Ground state of a quantum tree with five Dirichlet ends

The wires are AB, AC, BD, BE, CF, DG, EH, GI, AO, CO, DO, EO, GO of length 1. On each, the Hamiltonian is −d²/dx². At an end marked O, ψ = 0. At the vertices A to I, ψ is continuous and its outgoing slopes add up to zero. Bound the lowest level λ₁.

Bounds are rounded outwards (lower ones down, upper ones up), and the tabulated energies are rounded up. Gaps come from the printed bounds.

The total length is 13, and cutting CF, EH or GI would isolate a part from O, so rearrangement onto an interval with one free end gives λ₁ ≥ π²/676 ≥ 0.0146.

The torsion function w solves −w″ = 1. Its vertex values, named after the vertices, obey Σ(own − neighbour's)/ℓ = Σℓ/2, summed over a vertex's wires, of lengths ℓ:

6A − 2B − 2C = 3
−2A + 6B − 2D − 2E = 3
−2A + 6C − 2F = 3
−2B + 6D − 2G = 3
−2B + 6E − 2H = 3
−2C + 2F = 1
−2D + 6G − 2I = 3
−2E + 2H = 1
−2G + 2I = 1

So (A, B, C, D, E, F, G, H, I) = (70, 90, 69, 70, 79, 86, 69, 96, 86)/34.

wire | ℓ | w, with x from the first end | maximum | ∫w | ∫w²
AB | 1 | 35/17 + 37x/34 − x²/2 | 45/17 at B | 2.436 | 5.9657
AC | 1 | 35/17 + 8x/17 − x²/2 | 2.170 at x = 8/17 | 2.127 | 4.5275
BD | 1 | 45/17 − 3x/34 − x²/2 | 45/17 at B | 2.436 | 5.9657
BE | 1 | 45/17 + 3x/17 − x²/2 | 2.663 at x = 3/17 | 2.569 | 6.6080
CF | 1 | 69/34 + x − x²/2 | 43/17 at F | 2.363 | 5.6048
DG | 1 | 35/17 + 8x/17 − x²/2 | 2.170 at x = 8/17 | 2.127 | 4.5275
EH | 1 | 79/34 + x − x²/2 | 48/17 at H | 2.657 | 7.0811
GI | 1 | 69/34 + x − x²/2 | 43/17 at I | 2.363 | 5.6048
AO | 1 | 35/17 − 53x/34 − x²/2 | 35/17 at A | 1.113 | 1.5928
CO | 1 | 69/34 − 26x/17 − x²/2 | 69/34 at C | 1.098 | 1.5503
DO | 1 | 35/17 − 53x/34 − x²/2 | 35/17 at D | 1.113 | 1.5928
EO | 1 | 79/34 − 31x/17 − x²/2 | 79/34 at E | 1.245 | 2.0016
GO | 1 | 69/34 − 26x/17 − x²/2 | 69/34 at G | 1.098 | 1.5503

For a positive function, the least value of −w″/w is a lower bound (Barta), so λ₁ ≥ 1/max w ≥ 0.3541. As a trial state, w gives λ₁ ≤ ∫w/∫w² ≈ 24.745/54.173, at most 0.4568.

Grounding one more vertex (ψ = 0 there) gives a lowest level of at most λ₂. The new torsion function peaks at 7/3 for A, 2 for B, 2.632 for C, 7/3 for D, 51/22 for E, 2.732 for F, 2.632 for G, 17/7 for H and 2.732 for I. With B grounded it has A = 1, C = 3/2, D = 1, E = 1, F = 2, G = 3/2, H = 3/2, I = 2 and peaks at F and at I, so Barta gives λ₂ ≥ 0.500.

The energy of w is 24.745/54.173 ≈ 0.45678, and its variance is 13/54.173 − 0.45678² ≈ 0.031324. Temple's bound is 0.45678 − 0.031324/(0.5 − 0.45678), which leaves nothing. Each further step solves −v″ = w and replaces w by v. The table gives its energy and variance, and Temple's bound both with λ₂ ≥ 0.5 and with λ₂ ≥ 0.707, which an exact count of levels proves.

step | upper | variance | lower, with 0.5 | with 0.707 | smaller gap/upper | time so far
1 | 0.45679 | 0.031324 | no bound | 0.3315 | 27% | <1 ms
2 | 0.45211 | 0.00038 | 0.4441 | 0.4506 | 0.33% | 3 ms
3 | 0.451511 | 9.5×10⁻⁵ | 0.44955 | 0.45113 | 0.084% | 5 ms
4 | 0.451325 | 3.05×10⁻⁵ | 0.45069 | 0.45120 | 0.028% | 7 ms